A two-electron quantum dot, between two solvable couplings

Two electrons in ℝ² have H = ½(p₁² + p₂² + r₁² + r₂²) + V in oscillator units, with V = 7/r at distance r. In effective atomic units that is ω = 1/49. E is the lowest level with relative angular momentum 0 (a singlet) and an unexcited centre of mass.

Bounds are rounded outwards (lower ones down, upper ones up), and λ's fraction of the way between the solvable couplings is rounded down. Relative errors come from the printed numbers.

Write the state as f(r) times the free exp(−r²/4). On f, H = 2 + K + V, and means ⟨…⟩ have the weight r exp(−r²/2). Here Krᵏ = k rᵏ − k² rᵏ⁻². With V = λ/r and ε = E − 2, f = Σcₖrᵏ needs k²cₖ = λcₖ₋₁ + (k − 2 − ε)cₖ₋₂, with c₀ = 1.

To end at degree 4 the series needs ε = 4, and then c₁ = λ, c₂ = −1 + (1/4)λ², c₃ = −(4/9)λ + (1/36)λ³, c₄ = 1/8 − (17/288)λ² + (1/576)λ⁴ and c₅ = (41/1800)λ − (1/288)λ³ + (1/14400)λ⁵. The largest zero of c₅, λ² = 25 + √297, λ ≈ 6.498745, gives the nodeless ground state f ≈ 1 + 6.499r + 9.558r² + 4.736r³ + 0.7287r⁴.

To end at degree 5 the series needs ε = 5, and then c₁ = λ, c₂ = −5/4 + (1/4)λ², c₃ = −(7/12)λ + (1/36)λ³, c₄ = 15/64 − (1/12)λ² + (1/576)λ⁴, c₅ = (269/4800)λ − (1/180)λ³ + (1/14400)λ⁵ and c₆ = −5/768 + (223/57600)λ² − (7/34560)λ⁴ + (1/518400)λ⁶. The largest zero of c₆, λ ≈ 8.979236, gives likewise f ≈ 1 + 8.979r + 18.91r² + 14.87r³ + 4.801r⁴ + 0.5347r⁵.

ε(λ) is concave, being a minimum of linear functions, and λ = 7 lies at least 0.20207 of the way from 6.498745 to 8.979236, so ε ≥ 4 + 0.20207 ≥ 4.2020. The two exact states, used as trial states, give the tangents 4 + 0.501255 × 0.426857 ≤ 4.2140 and 5 − 1.979236 × 0.382674 ≤ 4.2426, whose slopes are their means of 1/r. The chord can be rescaled. Give the first problem 0.81 of the relative kinetic energy and 0.748 of the trap, and the second the rest. They use 6.498745(0.81³ × 0.748)^¼ + 8.979236(0.19³ × 0.252)^¼ ≈ 6.9911 of λ, so ε ≥ 5√(0.81 × 0.748) + 6√(0.19 × 0.252) − 1 ≥ 4.2048.

At λ = 7 itself, take ε = 4.197, the best from a scan, and stop at degree 5, working with exact coefficients and rounding only for display:
f ≈ 1 + 7r + 11.20075r² + 6.2251r³ + 1.1855r⁴ + 0.033879r⁵
(K + V − 4.197)f ≈ 0.003611r⁴ + 0.02720r⁵.
Both are positive, so Barta gives ε ≥ 4.197.
With 4.265 and degree 4:
f ≈ 1 + 7r + 11.18375r² + 6.1590r³ + 1.1114r⁴
(K + V − 4.265)f ≈ −0.01154r³ − 0.2945r⁴.
Their signs differ everywhere, so the mean energy is lower and ε ≤ 4.265.

⟨Krᵏ⟩ = 0 and ⟨r⟩ = μ = √(π/2) ≈ 1.253314 give ⟨r²⟩ = 2, ⟨r³⟩ = 3μ, ⟨r⁴⟩ = 8, ⟨r⁵⟩ = 15μ, ⟨r⁶⟩ = 48, ⟨r⁷⟩ = 105μ and ⟨r⁸⟩ = 384, and so on. So Barta's unrounded f has ⟨f²⟩ ≈ 11454, mean 4.197 + 0.0142936 and variance 6.46×10⁻⁵. The series ends at degree 5 with one change of sign at λ ≈ 4.745, where the second level is therefore at least 5, and it rises with λ, so Temple subtracts 6.46×10⁻⁵/(5 − 4.2112936).

Against the estimate ε ≈ 4.21125729 from 14 powers:
method | ε | relative error
chord | ≥ 4.2020 | 0.22%
rescaled chord | ≥ 4.2048 | 0.15%
series of degree 5 | ≥ 4.197 | 0.34%
Temple | ≥ 4.211211 | 0.0011%
better tangent | ≤ 4.2140 | 0.065%
series of degree 4 | ≤ 4.265 | 1.3%
mean of Barta's f | ≤ 4.211294 | 0.00087%
Hence 6.211211 ≤ E ≤ 6.211294.